Bounds on the spread of a 6a₁ hole in sulfur dioxide

Sulfur dioxide, SO₂, lies in the yz plane, with z pointing from S along the bisector of its two equal bonds. It has S–O = 1.46 Å and ∠OSO = 118°. Ĥ is the Coulomb Hamiltonian of 14 electrons (18 more are frozen) in 10 orbitals: 6a₁² 4b₂² 7a₁² 2b₁² 5b₂² 1a₂² 8a₁² of Hartree–Fock (RHF) in cc-pVDZ, and the 3 virtual combinations closest to the STO-3G space. Its rounded integrals define a finite-basis problem, not the continuum one. Energies are in eV, with totals counted from E(RHF) = −547.177 Eh. The Fock levels are 6a₁ −23.76 (57% on O), 4b₂ −18.65 (83% on O), 7a₁ −18.57 (62% on O), 2b₁ −17.68 (54% on O), 5b₂ −14.30 (100% on O), 1a₂ −13.57 (100% on O), 8a₁ −13.20 (69% on O), 3b₁ 1.95 (54% on S), 9a₁ 11.59 (55% on S) and 6b₂ 13.74 (63% on S). Percentages are uncertified weights of orbitals on sets of like atoms and, below, of vectors in excitations i → a of the RHF determinant (only the largest are listed).

ψ is the lowest of 1294 ¹A₁ states (in C₂v). An electron is suddenly removed from 6a₁. Bound the probability F(t) that the ion is left less than t above ψ, from k Lanczos steps on the normalized hole state. Their diagonal and off-diagonal elements a_k and b_k are fixed by its first 2k energy moments (ψ comes from an untimed, verified diagonalization). Bounds are rounded outwards. Widths are taken from the printed bounds; other table entries, intermediate steps and diagnostics use unrounded values.

The 6a₁ spin orbital has occupation 0.9968, and its hole spreads over 3498 ²A₁ states with mean a₁ = 23.824, against Koopmans' 23.76. The variance, b₁² = 5.497², is 25% 4b₂ 1a₂ → 3b₁, 18% 4b₂ 8a₁ → 6b₂ and 14% 4b₂ 5b₂ → 9a₁. By Cantelli, F(16) ≤ 5.497²/(5.497² + 7.824²) ≈ 0.331 and F(40) ≥ 16.176²/(5.497² + 16.176²) ≈ 0.896.

With a₂ = 38.766 and b₂ = 13.437, the orthonormal polynomials at t = 28 are p₁ = 4.176/5.497 = 0.7597 and p₂ = (−10.766×0.7597 − 5.497)/13.437 = −1.0178. So a line at 28 can hold at most 1/(1 + 0.7597² + 1.0178²) ≈ 0.383. It does so when the Lanczos matrix is extended to 3×3 with the diagonal element 28 − 13.437×0.7597/(−1.0178) ≈ 38.0, which gives the rounded weights 0.5980 at 20.2, 0.3827 at 28 and 0.0194 at 52.4. By the Chebyshev–Markov–Stieltjes inequalities, its weight below t, without and with that line, encloses the true one: F(28) is in [0.597, 0.981]. No gap is needed.

The chain goes on with (a, b) = (60.0, 22.4), (73.2, 33.8), …, and 32 steps take 470 ms. The table bounds F(t), and its last row the most that any cell of a fine partition of the energy axis can hold:
t | k = 1 | k = 2 | k = 4 | k = 8 | k = 16 | k = 32
16 | [0, 0.331] | [0, 0.143] | [0, 0.032] | [0, 0.014] | [0, 0.003] | [0, 0.002]
20 | [0, 0.675] | [0, 0.556] | [0, 0.409] | [0, 0.369] | [0, 0.158] | [0.002, 0.076]
22 | [0, 0.902] | [0, 0.902] | [0.043, 0.856] | [0.111, 0.825] | [0.394, 0.737] | [0.528, 0.696]
24 | [0, 1] | [0.127, 0.963] | [0.435, 0.891] | [0.496, 0.869] | [0.597, 0.820] | [0.660, 0.749]
26 | [0.135, 1] | [0.409, 0.974] | [0.617, 0.917] | [0.654, 0.897] | [0.691, 0.875] | [0.724, 0.855]
28 | [0.365, 1] | [0.597, 0.981] | [0.697, 0.945] | [0.727, 0.925] | [0.771, 0.902] | [0.816, 0.883]
32 | [0.688, 1] | [0.772, 0.993] | [0.782, 0.988] | [0.810, 0.975] | [0.852, 0.945] | [0.874, 0.919]
40 | [0.896, 1] | [0.896, 1] | [0.932, 0.999] | [0.944, 0.997] | [0.963, 0.994] | [0.973, 0.991]
any one line | ≤ 1 | ≤ 0.94 | ≤ 0.84 | ≤ 0.78 | ≤ 0.67 | ≤ 0.58

Diagonalization (uncertified) finds the main lines 0.13 at 20.26 (36% 2b₁ 8a₁ → 3b₁), 0.29 at 20.90 (27% 6a₁ hole), 0.21 at 21.27 (29% 5b₂ 1a₂ → 3b₁) and 0.089 at 25.17 (20% 4b₂ 1a₂ → 3b₁). The widest interval left, at t = 22, is 0.73 eV from the line at 21.27. No line has half the weight, but 32 steps do not prove it.

For each hole, the same bounds on F at a window's two ends bound the weight in it:
hole | occupation | a₁ | b₁ | k | heaviest Ritz line | window | weight in it
6a₁ | 0.997 | 23.82 | 5.50 | 32 | 0.473 at 21.20 | 19 to 23 | [0.621, 0.713]
4b₂ | 0.992 | 19.21 | 6.98 | 32 | 0.698 at 16.35 | 14 to 18 | [0.746, 0.762]
7a₁ | 0.995 | 18.65 | 6.16 | 32 | 0.780 at 16.08 | 14 to 18 | [0.780, 0.782]
2b₁ | 0.985 | 17.93 | 5.35 | 32 | 0.762 at 15.64 | 14 to 18 | [0.769, 0.772]
5b₂ | 0.990 | 14.83 | 7.13 | 32 | 0.875 at 12.49 | 10 to 14 | [0.874, 0.876]
1a₂ | 0.966 | 14.49 | 6.41 | 32 | 0.912 at 12.67 | 11 to 15 | [0.911, 0.913]
8a₁ | 0.987 | 13.56 | 6.46 | 32 | 0.911 at 11.86 | 10 to 14 | [0.911, 0.912]